How much do the electrons of Md⁴⁵⁺ repel?

The mendelevium ion Md⁴⁵⁺ has 56 electrons and a fixed nucleus, with H = Σᵢ(−½∇ᵢ² − 101/rᵢ) + W (continuum, nonrelativistic, atomic units), where W sums 1/rᵢⱼ over 1540 pairs. Bound ⟨W⟩ and ⟨Σ1/rᵢ⟩ in an exact ground state, of energy E.

Bounds are rounded outwards (lower ones down, upper ones up). The gap and percentages come from the printed numbers.

The Hartree–Fock determinant [Kr] 4d¹⁰ 4f¹⁰ ⁵I gives E ≤ −30854. So for any number t, a lower bound L on H + tW gives, in the ground state, t⟨W⟩ ≥ L − E ≥ L + 30854. Smearing the 56 electrons to Gaussians of width s lowers their repulsion, and their difference from a screening charge (charges q shaped like exp(−r²/a²)) has a positive Coulomb energy. Dropping that square gives Onsager's inequality W ≥ Σᵢu(rᵢ) − D, with u(r) = maxₛ[Σq erf(r/√(a² + s²))/r − 1/(√(2π)s)] and D = ΣΣqq′/√(π(a² + a′²)). That leaves independent electrons, whose lowest levels we add up. At t = 0, (q, a) = (1.6, 0.014), (5.7, 0.04), (15.5, 0.099), (33.1, 0.25) gives D ≤ 7802.37 (the unrounded sum of self-energies near 72.9, 324, 968, 1748 and cross terms near 243, 280, 239, 934, 841, 2153). At a few radii, with one term for each Gaussian and the smeared electron's self-energy last, adding the terms as rounded:

r | best s | u(r) | screened charge 101 − ru
0.01 | 0.010 | 94 + 153 + 175 + 149 − 40 = 531 | 95.7
0.02 | 0.013 | 69 + 142 + 173 + 149 − 31 = 502 | 91.0
0.05 | 0.022 | 31.8 + 100.2 + 159.4 + 146.9 − 18.1 = 420.2 | 80.0
0.1 | 0.035 | 16.0 + 56.6 + 127.4 + 140.6 − 11.4 = 329.2 | 68.1
0.2 | 0.061 | 8.0 + 28.5 + 76.3 + 120.5 − 6.5 = 226.8 | 55.6
0.5 | 0.16 | 3.20 + 11.40 + 30.99 + 65.06 − 2.49 = 108.16 | 46.9

Lower bounds on the filled levels of −½∇² − 101/r + u are 1s² −4584.00, 2s² −872.36, 2p⁶ −850.95, 3s² −277.62, 3p⁶ −266.61, 3d¹⁰ −245.57, 4s² −118.23, 4p⁶ −112.89, 4d¹⁰ −102.82, 4f¹⁰ −89.10, so E ≥ −23462.02 − 7802.37 ≥ −31265. That gap, 411 or 1.3% of the upper bound's size, gets divided by t, so t can't be small, while a large t distorts the atom.

The ground state's kinetic energy is |E| (virial theorem), so rescaling it gives the sharper 2|E| − t⟨W⟩ ≤ 2√(|E||L|). As |E| − √(|E||L|) grows with |E| here, 30854 may stand for |E|. The table shows both versions.

t | L | ⟨W⟩, plain | ⟨W⟩, rescaled
−1 | −39529 | ≤ 8675 | ≤ 8139
−0.95 | −39069 | ≤ 8648 | ≤ 8138
−0.7 | −36841 | ≤ 8553 | ≤ 8174
−0.5 | −35146 | ≤ 8584 | ≤ 8305
−0.3 | −33532 | ≤ 8927 | ≤ 8741
−0.15 | −32375 | ≤ 10140 | ≤ 10019
0.1 | −30552 | ≥ 3020 | ≥ 3027
0.2 | −29860 | ≥ 4970 | ≥ 5010
0.3 | −29192 | ≥ 5540 | ≥ 5616
0.5 | −27924 | ≥ 5860 | ≥ 6006
0.7 | −26778 | ≥ 5822 | ≥ 6029
1 | −25286 | ≥ 5568 | ≥ 5844

At t = −0.95, with u and D multiplied by 0.05, (q, a) = (1.7, 0.014), (6.2, 0.04), (16.5, 0.092), (31.8, 0.19) gives 0.05D ≤ 490.58 (the unrounded sum of self-energies near 4.12, 19.2, 59.0, 106 and cross terms near 14.0, 17.0, 16.0, 57.5, 57.3, 140) and, per electron, the lower bounds 1s² −5070.59, 2s² −1251.66, 2p⁶ −1250.38, 3s² −549.88, 3p⁶ −549.13, 3d¹⁰ −547.74, 4s² −307.02, 4p⁶ −306.59, 4d¹⁰ −305.81, 4f¹⁰ −304.78, so H + tW ≥ −38578.20 − 490.58 ≥ −39069. Hence ⟨W⟩ ≤ 2(30854 − √(30854 × 39069))/(−0.95) ≤ 8138.

At t = 0.7, with u and D multiplied by 1.7, (q, a) = (2.5, 0.017), (8.9, 0.057), (19.2, 0.15), (24.4, 0.48) gives 1.7D ≤ 9962.39 (the unrounded sum of self-energies near 249, 942, 1667, 841 and cross terms near 718, 610, 244, 2043, 862, 1787) and, per electron, the lower bounds 1s² −4334.93, 2s² −690.53, 2p⁶ −657.93, 3s² −156.05, 3p⁶ −141.18, 3d¹⁰ −112.60, 4s² −36.30, 4p⁶ −30.49, 4d¹⁰ −19.97, 5s² −9.04, 5p⁶ −7.36, 4f² −7.20, so H + tW ≥ −16815.56 − 9962.39 ≥ −26778. Hence ⟨W⟩ ≥ 2(30854 − √(30854 × 26778))/0.7 ≥ 6029.

So 6029 ≤ ⟨W⟩ ≤ 8138, around the determinant's 7553. The width is 28% of that value and 5.1 times the energy gap, and rescaling removed 22% of the plain interval. The virial theorem also gives 101⟨Σ1/rᵢ⟩ = ⟨W⟩ + 2|E|, so ⟨Σ1/rᵢ⟩ is between (6029 + 61708)/101 ≥ 670 and (8138 + 62530)/101 ≤ 700. The determinant has 2 × 100.4 + 2 × 23.9 + 6 × 24.0 + 2 × 9.6 + 6 × 9.5 + 10 × 9.5 + 2 × 4.6 + 6 × 4.5 + 10 × 4.4 + 10 × 4.2 ≈ 686, subshell by subshell. The ratio of repulsion to nuclear attraction, ⟨W⟩/(⟨W⟩ + 2|E|), lies between 0.087 and 0.117.